Pairing of 5 active spin-½ atoms in shells of a 2:1 prolate trap: quasi-spin bounds

Above three frozen levels, the model keeps three levels at ε = 0, 1, 2 (in model units), with room for 3, 6, 6 time-reversed pairs. Of the 5 spin-½ atoms, one in level 1 stays unpaired (seniority 1), and its fixed energy 0 is left out. With p_j pairs in level j, and S₊ = Σ S_j₊ creating a pair in any state,
H = 2 p₂ + 4 p₃ − G S₊S₋, G = 0.08.
Bound the lowest energy E in this sector.

Bounds are rounded outwards (lower ones down, upper ones up), and the terms that go into them to the safe side. Gaps come from the printed numbers, unless stated otherwise.

Blocking leaves Ω = 2, 6, 6 places for 2 pairs. The levels are quasi-spins 1, 3, 3, with S_j₊S_j₋ = p_j(Ω_j − p_j + 1). The Fermi sea p = (2, 0, 0) gives E ≤ 0 − 0.08·(2·1) = −0.16. The total quasi-spin is ≤ 7, so its Casimir gives S₊S₋ ≤ 2·13 = 26 and E ≥ 0 − 0.08·26 = −2.08. The state φ that attains 26 fills each level to 1/7, and has energy (1/7)·36 − 2.08 ≤ 3.0629.

Barta. No off-diagonal element of H is positive, so E is at least the least local energy Hψ/ψ of any ψ > 0. With the amplitude Π x_j^p_j on each placement of the 2 pairs, Hψ/ψ = Σ 2ε_j p_j − G[2 + (Σ p_j/x_j)(Σ (Ω_j − p_j) x_j)]. For x = 1, 0.1063, 0.05616, the five lowest of the 6 fillings p and the highest are
(0, 2, 0): 4 − 0.08·(2 + 18.81468·2.76216) ≥ −0.3176
(2, 0, 0): 0 − 0.08·(2 + 2·0.97476) ≥ −0.3160
(0, 0, 2): 8 − 0.08·(2 + 35.612536·2.86244) ≥ −0.3151
(0, 1, 1): 6 − 0.08·(2 + 27.21361·2.8123) ≥ −0.2827
(1, 1, 0): 2 − 0.08·(2 + 10.40734·1.86846) ≥ 0.2843
(1, 0, 1): 4 − 0.08·(2 + 18.80627·1.9186) ≥ 0.9534
So E ≥ −0.3176.

Two-level pieces. Write H as a sum of two pieces, each with one step of the spectrum and a share of G, so that E is at least the sum of their minima. With q pairs above level k, a piece is tridiagonal in q, for two quasi-spins that Perron–Frobenius makes maximal.
k | piece | quasi-spins | q | lowest ≥
1 | 2 q − 0.07992 S₊S₋ | 1, 6 | 0 to 2 | −0.30267
2 | 2 q − 0.00008 S₊S₋ | 4, 3 | 0 to 2 | −0.00113
Piece 1 has diagonal (−0.15984, 0.88112, 2.24176) and off-diagonal −0.07992·(√24, √44). Shifted by 0.30267, its pivots are 0.143, 0.111, 0.0019 > 0.
Piece 2 has diagonal (−0.00112, 1.99888, 3.9992) and off-diagonal −0.00008·(√84, √80). Shifted by 0.00113, its pivots are 1.00×10⁻⁵, 1.95, 4.0 > 0.
Summing both, E ≥ −0.3038.

Pair vibrations (RPA). Close the lowest level, with two pairs and energy 0. Let b = S_j₋/√Ω_j above and S_j₊/√Ω_j below. Then b†b is at most the number of excitations and [b, b†] ≤ 1, so Bogoliubov's sum of squares for true bosons, if stable, still bounds H from below. The modes solve
2/z + 6/(2 − z) + 6/(4 − z) = 1/0.08.
At z = 0.26937 the left side is at most 7.424732 + 3.466946 + 1.608308 < 1/0.08, so this chemical potential is stable, and the root below that is ≤ 0.26937. Its shift from the closed level gives the zero-point energy, so E ≥ 0 − (0.26937 − 0) ≥ −0.2694.

Cauchy–Schwarz. With weights w = 0.64, 0.24, 0.12 of sum 1, S₊S₋ ≤ Σ S_j₊S_j₋/w_j, so H ≥ Σ f_j(p_j) with convex f_j:
f₁ = −(0.08/0.64) p(3 − p), increments −0.2500, 0
f₂ = 2 p − (0.08/0.24) p(7 − p), increments 0, 0.6667, 1.3333, 2.0000, 2.6667, 3.3333
f₃ = 4 p − (0.08/0.12) p(7 − p), increments 0, 1.3333, 2.6667, 4.0000, 5.3333, 6.6667
The 2 smallest increments end at 0 (next: 0) and give p = (2, 0, 0), so E ≥ −0.25 + 0 + 0 ≥ −0.25000.

The projected BCS state (S₁₊ + 0.062 S₂₊ + 0.031 S₃₊)²|blocked⟩/2! has a squared norm of about 1.06, the t² coefficient of (1 + t)² (1 + 0.003844 t)⁶ (1 + 0.000961 t)⁶. It has ⟨p⟩ ≈ 1.94, 0.0441, 0.0111 and, from unrounded values, Σ 2ε_j⟨p_j⟩ ≤ 0.132492 and ⟨S₊S₋⟩ ≥ 4.759075, so E ≤ 0.132492 − 0.08·4.759075 ≤ −0.24823. Barta's least and greatest local energies Hψ/ψ for a converged ψ > 0 (6 components, 9 ms) give −0.24898 ≤ E ≤ −0.24897, with ⟨p⟩ ≈ 1.94, 0.0448, 0.0114. That upper bound is a gain of 0.08897 on the sea, of which this projected state misses 0.83%.

The column G = 0.08 gives the gap from each lower bound above to −0.24897, as a share of that gain. The other two use their own gains, and retuned, unrounded bounds.
method | G = 0.02 | G = 0.08 | G = 0.32 | time
Casimir | 12036% | 2058% | 124% | <1 ms
Barta | 96% | 77% | 3.2% | 20 ms
two-level pieces | 39% | 62% | 11% | 10 ms
bosons | 2.1% | 23% | 22% | 20 ms
Cauchy–Schwarz | 0.021% | 1.2% | 22% | 30 ms